Partition function of an Ising spin glass on a small-world ring

Spins σ = ±1 on sites a to j have H = −ΣJσσ′ over 17 bonds.
J = 1: ab, ae, ag, ai, cd, ce, de, ej, hi
J = −1: aj, bc, fg, gh, ij
J = 3: ef, hj
J = −3: ac
Bound ln Z at kT = 3.

Bounds are rounded outwards (lower ones down, upper ones up), and the gaps between them come from the printed numbers.

As a trial state, keep only the tree ac, ai, aj, bc, de, ef, ej, gh, hj. Correlations multiply along it, with t₁ = tanh(1/3) = 0.3215 and t₃ = tanh(1) = 0.7616, so the other bonds' J⟨σσ⟩ are: ab via c, t₁t₃; ae via j, −t₁²; ag via jh, t₁²t₃; cd via aje, t₁³t₃; ce via aj, t₁²t₃; fg via ejh, t₁²t₃²; hi via ja, −t₁²t₃; ij via a, t₁². Gibbs–Bogoliubov adds (t₁t₃ + t₁²t₃ + t₁³t₃ + t₁²t₃²)/T to 10 ln 2 + 3 ln cosh(1) + 6 ln cosh(1/3), so ln Z ≥ 8.696. Retuning the tree's correlations gives 8.761, with bc moving most, to −0.55.

If a random tree contains each bond with probability ρ, then H is the mean of tree models with couplings J/ρ, and convexity bounds ln Z from above. With the two trees
ab, ac, ai, de, ef, ej, fg, hi, hj
ae, ag, aj, bc, cd, ce, ef, gh, ij
equally likely, ln Z ≤ 10 ln 2 + 7 ln cosh(2/3) + ln cosh(2) + ln cosh(1) ≤ 10.143. Weighting all spanning trees by Π|J| makes ρ = |J| times the effective resistance: it runs from about 0.32 on ae to about 0.85 on ef. The unrounded values give 10.052.

Any n sites can hold Σρ ≤ n − 1, and within that limit the best ρ evens out |J|/ρ. Taking the densest part each time, and then contracting it, gives ac, with Σ|J| = 3 for one tree bond; then ef, with Σ|J| = 3 for one tree bond; then hj, with Σ|J| = 3 for one tree bond; then ae, ag, ai, aj, ce, ej, fg, gh, hi, ij, with Σ|J| = 10 for four tree bonds; then ab, bc, cd, de, with Σ|J| = 4 for two tree bonds. So ln Z ≤ 10 ln 2 + 3 ln cosh(1) + 4 ln cosh(5/6) + 2 ln cosh(2/3) ≤ 9.901, whatever the signs.

Splitting Z by the relative signs of some spins merges them into one, which feels the sum of their fields. Each line bounds one branch's ln Z with its own best ρ, after any constant ΣJσσ′/T among the merged spins.
a = c: field d + 2e + g + i − j; −1 + 9 ln 2 + 2 ln cosh(1) + 4 ln cosh(5/6) + ln cosh(2/3) ≤ 7.5662
a = −c: field 2b − d + g + i − j; 1 + 9 ln 2 + 2 ln cosh(1) + 6 ln cosh(2/3) ≤ 9.3508
a = c = h: field d + 2e + 2i + 2j; −1 + 8 ln 2 + ln cosh(1) + 3 ln cosh(8/9) + ln cosh(2/3) + ln cosh(1/3) ≤ 6.297
a = c = −h: field d + 2e + 2g − 4j; −1 + 8 ln 2 + ln cosh(4/3) + 3 ln cosh(1) + ln cosh(2/3) + ln cosh(1/3) ≤ 6.816
a = −c = h: field 2b − d + 2i + 2j; 1 + 8 ln 2 + ln cosh(1) + 2 ln cosh(5/6) + ln cosh(2/3) + 2 ln cosh(1/2) + ln cosh(1/3) ≤ 8.108
a = −c = −h: field 2b − d + 2g − 4j; 1 + 8 ln 2 + ln cosh(4/3) + ln cosh(1) + 4 ln cosh(2/3) + ln cosh(1/3) ≤ 8.571
The table sums Z over these branches and those of further splits, giving each its own retuned tree for the lower bound. The spins are picked greedily for the upper bound, in an untimed search. Gaps are relative to ln Z − 10 ln 2, which by enumeration is 2.037.
spins merged | ln Z ≥ | ln Z ≤ | gap | time
ac | 8.803 | 9.506 | 35% | 0.1 s
ach | 8.889 | 9.216 | 16% | 0.1 s
achj | 8.911 | 9.081 | 8.3% | 0.2 s
achjd | 8.954 | 9.015 | 3.0% | 0.1 s
achjdf | 8.967 | 8.968 | 0.049% | 0.05 s

Of six rings of 3 bonds, ace, aej and hij are frustrated; of eight rings of 4 bonds, abce, acde, aefg, aeji, aghi and aihj are frustrated. Enumeration gives the levels −19 (×2), −17 (×2), −15 (×4), −13 (×18), … and ln Z = 8.968. Bethe's choice ρ = 1 gives 8.997, which the bounds already show to be too high. At other temperatures, without branching, ln Z is bounded as follows.
T | tree ≥ | exact | reweighted ≤
12 | 7.04 | 7.07 | 7.14
6 | 7.39 | 7.48 | 7.74
3/2 | 13.80 | 13.88 | 16.36
3/4 | 26.10 | 26.11 | 31.38